Weighted clusters for the spin-1 Heisenberg model on a bond-depleted triangular lattice, J = (−1, 0.3)

Spins 1 sit on an infinite triangular lattice with 1/6 of its bonds removed. Its 2D cell has two sites (A, B), and A(1,0) is A shifted by (1,0) cells. Each cell's five bonds form two symmetry classes:
class 1, J₁ = −1: A–A(1,0) (making chains)
class 2, J₂ = 0.3: A–B, A–B(−1,0), A–B(0,−1), A–B(−1,−1) (making a connected net)
H = Σ J Sᵢ·Sⱼ counts each bond once, with ħ = 1. Bound the ground-state energy per site, e.

Bounds are rounded outwards (lower ones down, upper ones up), and a tiny safety margin can shift even round values. Gaps and percentages come from the printed numbers.

Let c₁, c₂ be the means of ⟨S·S⟩ over each class. Then e = −0.5 c₁ + 0.6 c₂. Adding angular momenta shows −c₁ ≥ −1 on a bond and 4c₂ ≥ −5 on a four-arm star (A, B, B(−1,0), B(0,−1), B(−1,−1)). Multiplying by 0.5 and 0.15 and summing gives e ≥ −1.2500.

Any state bounds e from above. These repeat a unit along the given cell vectors, perhaps with commuting or disjoint gates on top, so that interval arithmetic can evaluate them on the infinite lattice.
optimized unit | repeated by | e ≤
two unentangled spins | (1,0) (0,1) | −1.1 + 10⁻⁶
two spins with 5 commuting gates exp(−iθSᶻSᶻ), one a bond, in local axes | (1,0) (0,1) | −1.1557
one 10-site cluster | (3,1) (2,−1) | −1.1317
two 10-site clusters joined by six 3-site gates | (3,2) (2,−2) | −1.1506

For Anderson's cluster bound, spread one cell's total couplings, −1 for c₁ and 1.2 for c₂, over the matching terms in a cluster, to make an operator W. Averaged over its symmetry copies, ⟨W⟩ = 2e in the ground state, so e ≥ λ/2 for its lowest eigenvalue λ. The weights can be tuned, and other terms added with weights that cancel over equivalent places, since neither changes that average. These are six of 43 clusters tried with tuned weights, each the best trade-off of bound and simplicity in its size range, except V, picked as a weaker contrast:
I, B with three of its four neighbours: B, A(0,1), A(1,1), A
II, B with its four neighbours: B, A, A(1,0), A(0,1), A(1,1)
III, a triangle with four of its nine neighbours: A, B, A(1,0), A(0,1), A(1,1), A(−1,0), A(2,0)
IV, a triangle with five of its nine neighbours: A, B, A(1,0), B(0,−1), A(0,1), A(1,1), A(−1,0), A(2,0)
V, a class-1 bond with two of its eight neighbours and four further sites: A, A(1,0), B, B(0,−1), A(0,1), A(0,−1), A(1,1), A(1,−1)
VI, a class-1 bond with four of its eight neighbours and four further sites: A, A(1,0), B, B(0,−1), A(−1,0), A(2,0), A(0,1), A(0,−1), A(1,1), A(1,−1)

The table has certified lower bounds on e, with the number of free weights in brackets. The gap is from a row's best bound to the best trial state's energy, relative to that energy's magnitude, 1.1557.
cluster | sites | bonds by class | equal weights | tuned weights | added pair terms | added four-site terms | gap | seconds
I | 4 | 1+3 | −1.3001 | −1.3001 (2) | −1.3001 (4) | none free | 12% | <0.1
II | 5 | 2+4 | −1.2501 | none free | none free | none free | 8.2% | <0.1
III | 7 | 4+4 | −1.2390 | −1.2274 (3) | −1.2274 (8) | −1.2274 (12) | 6.2% | 0.3
IV | 8 | 4+6 | −1.2494 | −1.2247 (4) | −1.2161 (12) | −1.2161 (24) | 5.2% | 2
V | 8 | 3+8 | −1.2425 | −1.2417 (2) | −1.2417 (4) | −1.2417 (7) | 7.4% | 0.5
VI | 10 | 5+8 | −1.2293 | −1.2121 (3) | −1.2121 (8) | not run | 4.9% | 8
On VI, tuned weights close 23% of the gap from −1.2293 and added pair terms none. The 7 sites of III beat the 8 of V by 0.0143.

Number the sites of VI from 1 to 10. Each row's terms share its weight evenly.
for | terms | equal weight | mean in a ground state of that W | tuned weight
c₁ | 1–2 | −0.2 | 1.000 | 0.198
c₁ | 1–5, 2–6 | −0.4 | 0.962 | −1.309
c₁ | 7–9, 8–10 | −0.4 | 1.000 | 0.111
c₂ | 1–3, 1–4, 2–3, 2–4 | 0.6 | −1.154 | 0.762
c₂ | 3–7, 3–9, 4–8, 4–10 | 0.6 | −1.303 | 0.438
Equal weights let c₂ be −1.303 on 3–7 but −1.154 on the equivalent 1–3. Tuning gives these two terms the weights 0.11 and 0.19, and both means become −1.200 in a mixture of the tuned W's lowest states. For total Sᶻ = 4, 5, 6, 7, 8, W's lowest levels are −2.4242, −2.4242, −2.4242, −1.9121, −1.3146, and no other sector goes below the least of them. With these rounded weights, interval Cholesky factorization proves W ≥ −2.4242, so e ≥ −1.2121.

So −1.2121 ≤ e ≤ −1.1557, which is 0.0557 to 0.1121 below the unentangled state's −1.1. Quantum Monte Carlo on 896 sites at temperature 1/20 gives an uncertified −1.1721 ± 0.0004, 71% of the way from the lower bound to the upper.
uncertified mean | optimum of cluster VI | best trial state | difference × coefficient in e
c₁ | 0.9845 | 0.9665 | 0.0090
c₂ | −1.1997 | −1.1209 | 0.0473
The last column adds up to 0.0563, which differs from cluster VI's gap of 0.0564 owing to rounding.

Retuning cluster IV, without added terms, at other values of J₂ gives these bounds, beside its uncertified means:
J₂ | e ≥ | c₁ | c₂
−0.3 | −1.1001 | 1.00 | 1.00
−0.1 | −0.7001 | 1.00 | 1.00
0.1 | −0.7383 | 0.99 | −1.21
0.5 | −1.7146 | 0.98 | −1.23
0.7 | −2.2058 | 0.97 | −1.23
1.1 | −3.1896 | 0.96 | −1.23
Used as a trial state at another J₂, the original ground state has energy e + (2c₂)(J₂ − 0.3), which can't be below that row's bound. Since e ≤ −1.1557, J₂ = 1.1 gives c₂ ≥ (−3.1896 + 1.1557)/1.6 ≥ −1.272 and J₂ = 0.1 gives c₂ ≤ (−0.7383 + 1.1557)/(−0.4) ≤ −1.043.